BC₂¹⁵⁺ as a symmetric line: a lower bound from the local energy of a Jastrow function, built term by term from a shortlist

Two electrons move around these fixed nuclei, with positions (x, y, z) in bohr:
  1: charge 5 at (0, 0, 0)
  2: charge 6 at (0, 0, 0.2)
  3: charge 6 at (0, 0, −0.2)
E is the ground-state energy. In atomic units, without the constant repulsion between the nuclei, H = −∇²/2 + V, where ∇ acts on the coordinates of both electrons, u is the distance between them, and V is 1/u plus the sum over electrons and nuclei of −(charge)/(distance). Write Δ for ∇².
A variational calculation with many Gaussians gives −127.412, a little above E (computed). The task is to prove a lower bound without a basis set.

Terms that are alike share a coefficient, and are written as sums:
  Σ is over all the nuclei
  Σ_A is over nucleus 1
  Σ_B is over nuclei 2 and 3
  Σ_K is over the pairs (1, 2) and (1, 3), 0.20 apart
  Σ_L is over the pair (2, 3), 0.40 apart
Inside a sum, a is an electron's distance from the first nucleus and b from the second. So |∇a| = 1 and Δa = 2/a, and c = ∇a·∇b is the cosine of the angle between the directions to the two nuclei. Also r² = x² + y² + z². A term for one electron stands for its sum over both.
Terms for both electrons depend on u and, inside a sum, on the electrons' distances a₁ and a₂ from the nucleus, on Hylleraas's coordinates s = a₁ + a₂ and t = a₁ − a₂, and on the scalar product h of their positions measured from it. In those terms p = a₁a₂, and c is instead h/p, the cosine of the angle between the electrons. Then
  |∇s|² = 2, |∇t|² = 2, |∇u|² = 2, |∇h|² = (s² + t²)/2, ∇s·∇t = 0, ∇s·∇u = s(1 − c)/u, ∇s·∇h = sc, ∇t·∇u = t(1 + c)/u, ∇t·∇h = −tc, ∇u·∇h = −u, Δs = 2s/p, Δt = −2t/p, Δu = 4/u, Δh = 0.
They may also use v = z/√(0.03 + r²) and w = z/(0.03 + r²), with a subscript for the electron.

The local energy of φ = exp(−S) is
  W = Hφ/φ = V + ΔS/2 − |∇S|²/2.
For any state ψ, integration by parts gives ⟨ψ|H − W|ψ⟩ = ∫|∇ψ − ψ∇φ/φ|²/2 ≥ 0, so E ≥ inf W (Barta's inequality). Here S must be finite inside the region. It may have cusps, but no kink across a surface, which would add a delta function to W. W is concave in the coefficients of S, so optimizing them is a convex problem with one constraint for each configuration, and only a few constraints are active. Adding a multiple of f to S changes W at the rate Δf/2 − ∇S·∇f. It can raise the best bound by at most its coefficient times the sum of these rates, weighted by the active constraints' Lagrange multipliers. Limits are for ε → 0⁺. Where W diverges, the constraint is that its leading coefficient is not negative, and the rates are those of that coefficient. The rates use the printed coefficients. Multipliers and optimized values are only computed. The multipliers add up to 1, apart from those where W diverges, and negligible ones are left out. “Proved” means that W ≥ the bound was verified for all configurations by interval arithmetic on boxes, with 1/r as a coordinate far away, and with each pole bounded through its coefficient. In six dimensions that is costly, so only the last S is proved. To keep it affordable, the optimization holds the coefficient of each pole at a nucleus above 0.072, and that of 1/u above 0.15. The proved bound is rounded down, and the gaps and the final percentage come from the printed energies.

Start with S = α Σ_A(a) + β Σ_B(a), a product of orbitals on all the nuclei. W's poles at the nuclei must not be negative, so α ≥ 5 and β ≥ 6. But far away all the ∇a are parallel, so |∇S|² tends to at least 578, and the best bound is only −289. S needs each cusp only near its own nucleus.

The first new term comes from a scan of logarithms and reciprocals of sums over the nuclei, with constants sized from the charges and the variational calculation. Every candidate in turn is added, with all the coefficients roughly optimized, and one is picked by how much of the gap to the computed E it closes, with a penalty for its length. The other candidates shown are sampled afterwards, favouring those that gain, but leaving out any that beat it or nearly tie.

Round 1. About 70 candidates are tried for a term γf, including these:
  f = ln(1.5 Σ_A(exp(−5a)) + Σ_B(exp(−5a))).
  f = ln(Σ(1/(1 + a))), for which, with m for the sum, ∇m = Σ((−1/(1 + a)²)∇a), Δm = Σ(2/(1 + a)³ − 2/(a(1 + a)²)) and Δf = Δm/m − |∇m|²/m².
  f = ln(Σ(1/(0.3 + a))), for which, with m for the sum, ∇m = Σ((−1/(0.3 + a)²)∇a), Δm = Σ(2/(0.3 + a)³ − 2/(a(0.3 + a)²)) and Δf = Δm/m − |∇m|²/m².
With all the coefficients optimized again:
  f | best γ | bound
  ln(1.5 Σ_A(exp(−5a)) + Σ_B(exp(−5a))) | −1.9 | −131
  ln(Σ(1/(1 + a))) | −27 | −147
  ln(Σ(1/(0.3 + a))) | −4.9 | −149
Keep ln(1.5 Σ_A(exp(−5a)) + Σ_B(exp(−5a))), so that S = α Σ_A(a) + β Σ_B(a) + γ ln(1.5 Σ_A(exp(−5a)) + Σ_B(exp(−5a))).
Refined further, the optimum has γ ≈ −1.82, β ≈ 1.03 and α ≈ −1.04, and before rounding gives inf W ≈ −131.3 (computed), which leaves a gap of 3.9 to the computed E.
At the optimum, the active constraints are:
  (1) electron 1 at (0.08, 0, −0.02), 0.082 from nucleus 1; electron 2 at (−0.12, 0, 0.21), 0.12 from nucleus 2; u ≈ 0.30: multiplier 0.66
  (2) electron 1 at (−0.114, 0.001, 0.184), 0.12 from nucleus 2; electron 2 at (0.114, 0, −0.183), 0.12 from nucleus 3; u ≈ 0.43: multiplier 0.34
  (3) electron 1 at (ε, 0, 0), on nucleus 1; electron 2 at (−0.09, 0, 0.27), 0.11 from nucleus 2; u ≈ 0.28: εW → α − 3.35γ − 5 (to three digits), multiplier 0.28

Later terms often gain nothing until others are there, so a larger search, which is not shown, first makes a shortlist. From about 230 simple terms, sized in the same way, it adds many to S, picking each to reduce the mean square of W's shortfall below a goal near the computed E. It then drops the least useful of them until nine are left, and repeats the adding and dropping twice more.
The later rounds go back to the S of round 1, and only decide in what order to add these terms, and when to stop. Each optimizes roughly with every unused one, then fully with the three that look best, and keeps the best of those. Their pairs are tried too, and the best pair is kept instead if it does clearly better and none of the three gains much alone. Only then are the pairs shown, without near-ties. A few other terms are drawn at random for comparison. They are never kept, and are left out if they nearly tie with the best of the three, or beat it.

Round 2. The shortlist has nine candidates for a term δf, and these look best:
  f = Σ_B(u²/(0.3 + s + u)²), Δf = Σ_B(12/(0.3 + s + u)² − 8s(1 − c)/(0.3 + s + u)³ − 24u/(0.3 + s + u)³ − 4su²/(p(0.3 + s + u)³) + 12su(1 − c)/(0.3 + s + u)⁴ + 24u²/(0.3 + s + u)⁴).
  f = Σ_B(√(0.05 + a²)), Δf = Σ_B(3/√(0.05 + a²) − a²/((0.05 + a²)√(0.05 + a²))).
  f = ln(0.5 + u), Δf = 4/(u(0.5 + u)) − 2/(0.5 + u)².
Others, for comparison:
  f = Σ_L((a − b)²), Δf = Σ_L(12 − 4a/b − 4b/a − 4c).
  f = (v₁ − v₂)²/(0.2 + u).
  f = (w₁ − w₂)²/(0.5 + u).
With all the coefficients optimized again:
  f | rates at (1), (2), (3) | weighted sum | best δ | bound
  Σ_B(u²/(0.3 + s + u)²) | −5.4, −6.6, 0 | −5.8 | −0.12 | −130.7
  Σ_B(√(0.05 + a²)) | 3.1, 0.22, 0 | 2.1 | 0.76 | −129.9
  ln(0.5 + u) | −9.7, −11, 0 | −10 | −0.11 | −130.6
  Σ_L((a − b)²) | 1.65, −2.29, 0 | 0.31 | no gain (meaning under about 1% of what is left to gain)
  (v₁ − v₂)²/(0.2 + u) | −11, −62, 0 | −28 | −0.0052 | −131.2
  (w₁ − w₂)²/(0.5 + u) | 310, −230, 0 | 130 | no gain
Keep Σ_B(√(0.05 + a²)), so that S = α Σ_A(a) + β Σ_B(a) + γ ln(1.5 Σ_A(exp(−5a)) + Σ_B(exp(−5a))) + δ Σ_B(√(0.05 + a²)).
Refined further, the optimum has δ ≈ 0.762, γ ≈ −1.9, β ≈ 0.473 and α ≈ −1.28, and before rounding gives inf W ≈ −129.9 (computed), which leaves a gap of 2.5.
At the optimum, the active constraints are:
  (1) electron 1 at (0.075, 0, −0.013), 0.076 from nucleus 1; electron 2 at (−0.257, 0, 0.246), 0.26 from nucleus 2; u ≈ 0.42: multiplier 0.6
  (2) electron 1 at (−0.08, 0, 0.17), 0.085 from nucleus 2; electron 2 at (0.08, 0, −0.17), 0.085 from nucleus 3; u ≈ 0.38: multiplier 0.4

Round 3. The shortlist has eight candidates for a term ηf, and these look best:
  f = Σ_K(ln(0.02 + (a − b)²)), Δf = Σ_K(4(a − b)/(a(0.02 + (a − b)²)) − 4(a − b)/(b(0.02 + (a − b)²)) + 4(1 − c)/(0.02 + (a − b)²) + 8(a − b)²(c − 1)/(0.02 + (a − b)²)²).
  f = ln(0.5 + u).
  f = Σ_B(u²/(0.3 + s + u)²).
Another, for comparison:
  f = Σ_K(a/(a + b)), Δf = Σ_K(2/(a(a + b)) − 2(2 + c)/(a + b)² − 2a/(b(a + b)²) + 4a(1 + c)/(a + b)³).
With all the coefficients optimized again:
  f | rates at (1), (2) | weighted sum | best η | bound
  Σ_K(ln(0.02 + (a − b)²)) | −60, −71 | −64 | −0.0022 | −129.76
  ln(0.5 + u) | −12, −7.2 | −10 | −0.16 | −129.26
  Σ_B(u²/(0.3 + s + u)²) | −5.9, −6.1 | −6.0 | −0.15 | −129.46
  Σ_K(a/(a + b)) | 13.8, −24.5 | −1.5 | no gain
Keep ln(0.5 + u), so that S = α Σ_A(a) + β Σ_B(a) + γ ln(1.5 Σ_A(exp(−5a)) + Σ_B(exp(−5a))) + δ Σ_B(√(0.05 + a²)) + η ln(0.5 + u).
Refined further, the optimum has η ≈ −0.16, δ ≈ 0.723, γ ≈ −1.86, β ≈ 0.573 and α ≈ −1.17, and before rounding gives inf W ≈ −129.26 (computed), which leaves a gap of 1.8.
At the optimum, the active constraints are:
  (1) electron 1 at (0.073, 0, 0.007), 0.073 from nucleus 1; electron 2 at (0.304, 0, 0.222), 0.30 from nucleus 2; u ≈ 0.32: multiplier 0.53
  (2) electron 1 at (0.085, 0, 0.173), 0.089 from nucleus 2; electron 2 at (0.085, 0, −0.173), 0.089 from nucleus 3; u ≈ 0.35: multiplier 0.47

Round 4. The shortlist has seven candidates for a term ζf, and these look best:
  f = (v₁ − v₂)²/(0.5 + u).
  f = Σ_K(ln(0.02 + (a − b)²)).
  f = Σ(t²/(0.2 + u)²), Δf = Σ(4/(0.2 + u)² − 4t²/(p(0.2 + u)²) − 8t²(2 + c)/(u(0.2 + u)³) + 12t²/(0.2 + u)⁴).
Others, for comparison:
  f = Σ(t²/(0.5 + u)), Δf = Σ(4/(0.5 + u) − 4t²/(p(0.5 + u)) − 4t²(2 + c)/(u(0.5 + u)²) + 4t²/(0.5 + u)³).
  f = Σ_B(t²/(1 + s)), Δf = Σ_B(4/(1 + s) − 4t²/(p(1 + s)) − 2st²/(p(1 + s)²) + 4t²/(1 + s)³).
With all the coefficients optimized again:
  f | rates at (1), (2) | weighted sum | best ζ | bound
  (v₁ − v₂)²/(0.5 + u) | 36, −110 | −33 | −0.012 | −129.00
  Σ_K(ln(0.02 + (a − b)²)) | −60, −66 | −63 | −0.0045 | −129.02
  Σ(t²/(0.2 + u)²) | −58, −16 | −38 | −0.028 | −128.64
  Σ(t²/(0.5 + u)) | −15, −4.7 | −10 | −0.081 | −128.85
  Σ_B(t²/(1 + s)) | −1.4, −3.4 | −2.3 | −0.20 | −128.96
Keep Σ(t²/(0.2 + u)²), so that S = α Σ_A(a) + β Σ_B(a) + γ ln(1.5 Σ_A(exp(−5a)) + Σ_B(exp(−5a))) + δ Σ_B(√(0.05 + a²)) + η ln(0.5 + u) + ζ Σ(t²/(0.2 + u)²).
Refined further, the optimum has ζ ≈ −0.0278, η ≈ −0.149, δ ≈ 0.928, γ ≈ −1.93, β ≈ 0.359 and α ≈ −1.4, and before rounding gives inf W ≈ −128.64 (computed), which leaves a gap of 1.2.
At the optimum, the active constraints are:
  (1) electron 1 at (0.08, 0, 0.15), 0.094 from nucleus 2; electron 2 at (0.08, 0, −0.15), 0.094 from nucleus 3; u ≈ 0.30: multiplier 0.49
  (2) electron 1 at (0.23, 0, −0.18), 0.23 from nucleus 3; electron 2 at (0.23, 0, 0.18), 0.23 from nucleus 2; u ≈ 0.36: multiplier 0.39
  (3) electron 1 at (−0.03, 0.09, 0), 0.095 from nucleus 1; electron 2 at (0.09, 0, 0), 0.090 from nucleus 1; u ≈ 0.15: multiplier 0.12
  (4) electron 1 at (ε, 0, 0), on nucleus 1; electron 2 at (1/ε, 0, 0.1/ε), far away: εW → α − 3.35γ − 5 (to three digits), multiplier 2.1
  (5) electron 1 at (ε, 0, 0.2), on nucleus 2; electron 2 at (0.9/ε, 0, 0.4/ε), far away: εW → β − 2.96γ − 6 (to three digits), multiplier 0.54

Round 5. The shortlist has six candidates for a term κf, and these look best:
  f = Σ_B(u²/(0.3 + s + u)²).
  f = Σ_K(ln(0.005 + ab)), Δf = Σ_K(2a/(b(0.005 + ab)) + 2b/(a(0.005 + ab)) + 2c/(0.005 + ab) − a²/(0.005 + ab)² − b²/(0.005 + ab)² − 2abc/(0.005 + ab)²).
  f = (v₁ − v₂)²/(0.5 + u).
Others, for comparison:
  f = z²/(0.02 + r²), Δf = 2/(0.02 + r²) − 14z²/(0.02 + r²)² + 8r²z²/(0.02 + r²)³.
  f = ln(Σ(1/(0.05 + a²))), for which, with m for the sum, ∇m = Σ((−2a/(0.05 + a²)²)∇a), Δm = Σ(8a²/(0.05 + a²)³ − 6/(0.05 + a²)²) and Δf = Δm/m − |∇m|²/m².
  f = Σ_K((a − b)³), Δf = Σ_K(−6a²/b + 30a + 6b²/a − 30b − 12ac + 12bc).
With all the coefficients optimized again:
  f | rates at (1), (2), (3), (4), (5) | weighted sum | best κ | bound
  Σ_B(u²/(0.3 + s + u)²) | 1.0, 1.5, 2.9, 0, 0 | 1.4 | 0.10 | −128.53
  Σ_K(ln(0.005 + ab)) | 6.6, −160, 8.4, 80, 40 | 130 | 0.0013 | −128.52
  (v₁ − v₂)²/(0.5 + u) | −120, −16, 80, 0, 0 | −55 | −0.0039 | −128.47
  z²/(0.02 + r²) | −41, 4.1, 70, 0, 0 | −10 | −0.0044 | −128.60
  ln(Σ(1/(0.05 + a²))) | −28.3, 45.7, −22.6, 0, 0 | 1.2 | no gain
  Σ_K((a − b)³) | 1.1, −0.0018, −1.3, 0.24, −0.12 | 0.82 | 0.12 | −128.56
Keep (v₁ − v₂)²/(0.5 + u), so that S = α Σ_A(a) + β Σ_B(a) + γ ln(1.5 Σ_A(exp(−5a)) + Σ_B(exp(−5a))) + δ Σ_B(√(0.05 + a²)) + η ln(0.5 + u) + ζ Σ(t²/(0.2 + u)²) + κ(v₁ − v₂)²/(0.5 + u).
Refined further, the optimum has κ ≈ −0.00402, ζ ≈ −0.0187, η ≈ −0.157, δ ≈ 0.851, γ ≈ −1.9, β ≈ 0.434 and α ≈ −1.31, and before rounding gives inf W ≈ −128.47 (computed), which leaves a gap of 1.1.
At the optimum, the active constraints with the largest multipliers, apart from those where W diverges, are:
  (1) electron 1 at (0.06, 0.05, 0), 0.078 from nucleus 1; electron 2 at (0.29, 0, 0.27), 0.30 from nucleus 2; u ≈ 0.36: multiplier 0.298
  (2) electron 1 at (0.106, 0, 0.161), 0.11 from nucleus 2; electron 2 at (0.148, 0, −0.144), 0.16 from nucleus 3; u ≈ 0.31: multiplier 0.27
  (3) electron 1 at (−0.02, 0.1, 0), 0.10 from nucleus 1; electron 2 at (0.1, 0, 0), 0.10 from nucleus 1; u ≈ 0.16: multiplier 0.25
  (4) electron 1 at (0.15, 0, 0.16), 0.16 from nucleus 2; electron 2 at (0.15, 0, −0.15), 0.16 from nucleus 3; u ≈ 0.31: multiplier 0.18

Round 6. The shortlist has five candidates for a term νf, and these look best:
  f = Σ_B(u²/(0.3 + s + u)²).
  f = Σ_K(1/(a + b)), Δf = Σ_K(−2/(a(a + b)²) − 2/(b(a + b)²) + 4(1 + c)/(a + b)³).
  f = (w₁ − w₂)².
Others, for comparison:
  f = w₁w₂.
  f = ln(Σ(1/(0.1 + a))), for which, with m for the sum, ∇m = Σ((−1/(0.1 + a)²)∇a), Δm = Σ(2/(0.1 + a)³ − 2/(a(0.1 + a)²)) and Δf = Δm/m − |∇m|²/m².
With all the coefficients optimized again:
  f | best ν | bound
  Σ_B(u²/(0.3 + s + u)²) | 0.11 | −128.29
  Σ_K(1/(a + b)) | 0.0015 | −128.41
  (w₁ − w₂)² | 0.00078 | −128.32
  w₁w₂ | no gain
  ln(Σ(1/(0.1 + a))) | −0.015 | −128.43
Keep Σ_B(u²/(0.3 + s + u)²), so that S = α Σ_A(a) + β Σ_B(a) + γ ln(1.5 Σ_A(exp(−5a)) + Σ_B(exp(−5a))) + δ Σ_B(√(0.05 + a²)) + η ln(0.5 + u) + ζ Σ(t²/(0.2 + u)²) + κ(v₁ − v₂)²/(0.5 + u) + ν Σ_B(u²/(0.3 + s + u)²).
Refined further, the optimum has ν ≈ 0.114, κ ≈ −0.00513, ζ ≈ −0.0204, η ≈ −0.213, δ ≈ 0.836, γ ≈ −1.89, β ≈ 0.462 and α ≈ −1.28, and before rounding gives inf W ≈ −128.29 (computed), which leaves a gap of 0.88.
At the optimum, the active constraints with the largest multipliers, apart from those where W diverges, are:
  (1) electron 1 at (0.006, 0.085, 0.007), 0.085 from nucleus 1; electron 2 at (0.26, 0, 0.253), 0.27 from nucleus 2; u ≈ 0.36: multiplier 0.46
  (2) electron 1 at (0.09, 0, 0.17), 0.095 from nucleus 2; electron 2 at (0.09, 0, −0.17), 0.095 from nucleus 3; u ≈ 0.34: multiplier 0.27
  (3) electron 1 at (0.01, 0.1, 0), 0.10 from nucleus 1; electron 2 at (0.1, 0, 0), 0.10 from nucleus 1; u ≈ 0.13: multiplier 0.2
  (4) electron 1 at (0.18, 0, 0.17), 0.18 from nucleus 2; electron 2 at (0.18, 0, −0.17), 0.18 from nucleus 3; u ≈ 0.34: multiplier 0.07

Round 7. The shortlist has four candidates for a term τf, and these look best:
  f = Σ_K(1/(a + b)).
  f = Σ_K(ln(0.02 + (a − b)²)).
  f = (w₁ − w₂)².
Others, for comparison:
  f = Σ_K(ln(0.005 + (a − b)²)), Δf = Σ_K(4(a − b)/(a(0.005 + (a − b)²)) − 4(a − b)/(b(0.005 + (a − b)²)) + 4(1 − c)/(0.005 + (a − b)²) + 8(a − b)²(c − 1)/(0.005 + (a − b)²)²).
  f = Σ_B(u²/(0.2 + s + u)²), Δf = Σ_B(12/(0.2 + s + u)² − 8s(1 − c)/(0.2 + s + u)³ − 24u/(0.2 + s + u)³ − 4su²/(p(0.2 + s + u)³) + 12su(1 − c)/(0.2 + s + u)⁴ + 24u²/(0.2 + s + u)⁴).
  f = ln(0.2 Σ_A(exp(−12a)) + Σ_B(exp(−12a))).
With all the coefficients optimized again:
  f | best τ | bound
  Σ_K(1/(a + b)) | 0.0015 | −128.23
  Σ_K(ln(0.02 + (a − b)²)) | −0.0023 | −128.20
  (w₁ − w₂)² | 0.00055 | −128.21
  Σ_K(ln(0.005 + (a − b)²)) | −0.00041 | −128.23
  Σ_B(u²/(0.2 + s + u)²) | no gain
  ln(0.2 Σ_A(exp(−12a)) + Σ_B(exp(−12a))) | no gain
Keep Σ_K(ln(0.02 + (a − b)²)), so that S = α Σ_A(a) + β Σ_B(a) + γ ln(1.5 Σ_A(exp(−5a)) + Σ_B(exp(−5a))) + δ Σ_B(√(0.05 + a²)) + η ln(0.5 + u) + ζ Σ(t²/(0.2 + u)²) + κ(v₁ − v₂)²/(0.5 + u) + ν Σ_B(u²/(0.3 + s + u)²) + τ Σ_K(ln(0.02 + (a − b)²)).
Refined further, the optimum has τ ≈ −0.00225, ν ≈ 0.113, κ ≈ −0.00601, ζ ≈ −0.0181, η ≈ −0.213, δ ≈ 0.816, γ ≈ −1.88, β ≈ 0.498 and α ≈ −1.25, and before rounding gives inf W ≈ −128.2 (computed), which leaves a gap of 0.79.
At the optimum, the active constraints with the largest multipliers, apart from those where W diverges, are:
  (1) electron 1 at (0.034, 0.076, 0.01), 0.084 from nucleus 1; electron 2 at (0.257, 0, 0.219), 0.26 from nucleus 2; u ≈ 0.31: multiplier 0.37
  (2) electron 1 at (0.146, 0.002, 0.142), 0.16 from nucleus 2; electron 2 at (0.146, 0, −0.142), 0.16 from nucleus 3; u ≈ 0.28: multiplier 0.24
  (3) electron 1 at (−0.056, 0.079, 0.008), 0.097 from nucleus 1; electron 2 at (0.127, 0, 0.11), 0.16 from nucleus 2; u ≈ 0.22: multiplier 0.21
  (4) electron 1 at (0.127, 0, 0.117), 0.15 from nucleus 2; electron 2 at (0.005, 0.127, −0.116), 0.15 from nucleus 3; u ≈ 0.29: multiplier 0.18

Round 8. The shortlist has three candidates for a term ξf:
  f = Σ_K(ln(0.005 + ab)).
  f = (w₁ − w₂)².
  f = Σ_K(1/(a + b)).
Others, for comparison:
  f = Σ_A(t²/(0.2 + u)), Δf = Σ_A(4/(0.2 + u) − 4t²/(p(0.2 + u)) − 4t²(2 + c)/(u(0.2 + u)²) + 4t²/(0.2 + u)³).
  f = Σ_A(t²/(0.2 + s + u)²), Δf = Σ_A(4/(0.2 + s + u)² − 4t²/(p(0.2 + s + u)²) − 8t²(2 + c)/(u(0.2 + s + u)³) − 4st²/(p(0.2 + s + u)³) + 12st²(1 − c)/(u(0.2 + s + u)⁴) + 24t²/(0.2 + s + u)⁴).
With all the coefficients optimized again:
  f | best ξ | bound
  Σ_K(ln(0.005 + ab)) | 0.0020 | −128.08
  (w₁ − w₂)² | 0.00042 | −128.14
  Σ_K(1/(a + b)) | 0.0015 | −128.15
  Σ_A(t²/(0.2 + u)) | no gain
  Σ_A(t²/(0.2 + s + u)²) | no gain
Keep Σ_K(ln(0.005 + ab)), so that S = α Σ_A(a) + β Σ_B(a) + γ ln(1.5 Σ_A(exp(−5a)) + Σ_B(exp(−5a))) + δ Σ_B(√(0.05 + a²)) + η ln(0.5 + u) + ζ Σ(t²/(0.2 + u)²) + κ(v₁ − v₂)²/(0.5 + u) + ν Σ_B(u²/(0.3 + s + u)²) + τ Σ_K(ln(0.02 + (a − b)²)) + ξ Σ_K(ln(0.005 + ab)).
Refined further, the optimum has ξ ≈ 0.00202, τ ≈ −0.00497, ν ≈ 0.105, κ ≈ −0.00586, ζ ≈ −0.0213, η ≈ −0.212, δ ≈ 0.866, γ ≈ −1.81, β ≈ 0.581 and α ≈ −1.2, and before rounding gives inf W ≈ −128.08 (computed), which leaves a gap of 0.67.

Round 9. The shortlist has two candidates for a term θf:
  f = Σ_K(1/(a + b)).
  f = (w₁ − w₂)².
Others, for comparison:
  f = Σ_B(h/(0.3 + s)³), Δf = Σ_B(−6hs/(p(0.3 + s)⁴) − 6sc/(0.3 + s)⁴ + 24h/(0.3 + s)⁵).
  f = Σ_B(u³/(1 + s)³), Δf = Σ_B(24u/(1 + s)³ − 18su(1 − c)/(1 + s)⁴ − 6su³/(p(1 + s)⁴) + 24u³/(1 + s)⁵).
  f = Σ_A(t²/(0.3 + s)²), Δf = Σ_A(4/(0.3 + s)² − 4t²/(p(0.3 + s)²) − 4st²/(p(0.3 + s)³) + 12t²/(0.3 + s)⁴).
With all the coefficients optimized again:
  f | best θ | bound
  Σ_K(1/(a + b)) | 0.0018 | −127.987
  (w₁ − w₂)² | 0.00060 | −127.992
  Σ_B(h/(0.3 + s)³) | −0.0066 | −128.076
  Σ_B(u³/(1 + s)³) | 0.036 | −128.078
  Σ_A(t²/(0.3 + s)²) | no gain
Keep Σ_K(1/(a + b)), so that S = α Σ_A(a) + β Σ_B(a) + γ ln(1.5 Σ_A(exp(−5a)) + Σ_B(exp(−5a))) + δ Σ_B(√(0.05 + a²)) + η ln(0.5 + u) + ζ Σ(t²/(0.2 + u)²) + κ(v₁ − v₂)²/(0.5 + u) + ν Σ_B(u²/(0.3 + s + u)²) + τ Σ_K(ln(0.02 + (a − b)²)) + ξ Σ_K(ln(0.005 + ab)) + θ Σ_K(1/(a + b)).
Refined further, the optimum has θ ≈ 0.00177, ξ ≈ 0.00208, τ ≈ −0.0043, ν ≈ 0.115, κ ≈ −0.00652, ζ ≈ −0.0201, η ≈ −0.212, δ ≈ 0.773, γ ≈ −1.82, β ≈ 0.615 and α ≈ −1.14, and before rounding gives inf W ≈ −127.99 (computed), which leaves a gap of 0.58.

Round 10. The shortlist has one candidate for a term ωf:
  f = (w₁ − w₂)².
Others, for comparison:
  f = Σ_K(a/(0.2 + b)), Δf = Σ_K(2/(a(0.2 + b)) − 2a/(b(0.2 + b)²) − 2c/(0.2 + b)² + 2a/(0.2 + b)³).
  f = Σ_A(h/(0.3 + s)²), Δf = Σ_A(−4hs/(p(0.3 + s)³) − 4sc/(0.3 + s)³ + 12h/(0.3 + s)⁴).
  f = Σ(1/((0.1 + a₁²)(0.1 + a₂²))).
  f = Σ_A(t²/(0.3 + s)), Δf = Σ_A(4/(0.3 + s) − 4t²/(p(0.3 + s)) − 2st²/(p(0.3 + s)²) + 4t²/(0.3 + s)³).
With all the coefficients optimized again:
  f | best ω | bound
  (w₁ − w₂)² | 0.00041 | −127.92
  Σ_K(a/(0.2 + b)) | no gain
  Σ_A(h/(0.3 + s)²) | −0.041 | −127.96
  Σ(1/((0.1 + a₁²)(0.1 + a₂²))) | no gain
  Σ_A(t²/(0.3 + s)) | no gain
Keep (w₁ − w₂)², so that S = α Σ_A(a) + β Σ_B(a) + γ ln(1.5 Σ_A(exp(−5a)) + Σ_B(exp(−5a))) + δ Σ_B(√(0.05 + a²)) + η ln(0.5 + u) + ζ Σ(t²/(0.2 + u)²) + κ(v₁ − v₂)²/(0.5 + u) + ν Σ_B(u²/(0.3 + s + u)²) + τ Σ_K(ln(0.02 + (a − b)²)) + ξ Σ_K(ln(0.005 + ab)) + θ Σ_K(1/(a + b)) + ω(w₁ − w₂)².
Refined further, the optimum has ω ≈ 0.000417, θ ≈ 0.00151, ξ ≈ 0.0019, τ ≈ −0.0031, ν ≈ 0.1, κ ≈ −0.0127, ζ ≈ −0.0214, η ≈ −0.211, δ ≈ 0.746, γ ≈ −1.81, β ≈ 0.656 and α ≈ −1.11, and before rounding gives inf W ≈ −127.92 (computed), which leaves a gap of 0.51.

With the coefficients rounded one at a time, optimizing the rest again, and with room left for the interval arithmetic,
  S = −1.118 Σ_A(a) + 0.65 Σ_B(a) − 1.81 ln(1.5 Σ_A(exp(−5a)) + Σ_B(exp(−5a))) + 0.75 Σ_B(√(0.05 + a²)) − 0.21 ln(0.5 + u) − 0.021 Σ(t²/(0.2 + u)²) − 0.0123(v₁ − v₂)²/(0.5 + u) + 0.1 Σ_B(u²/(0.3 + s + u)²) − 0.003 Σ_K(ln(0.02 + (a − b)²)) + 0.002 Σ_K(ln(0.005 + ab)) + 0.0015 Σ_K(1/(a + b)) + 0.0004(w₁ − w₂)²
is proved to give E ≥ −127.97. Without the electrons' repulsion the energy would be −132.10 (computed), so the bound recovers about 88% of what the repulsion adds.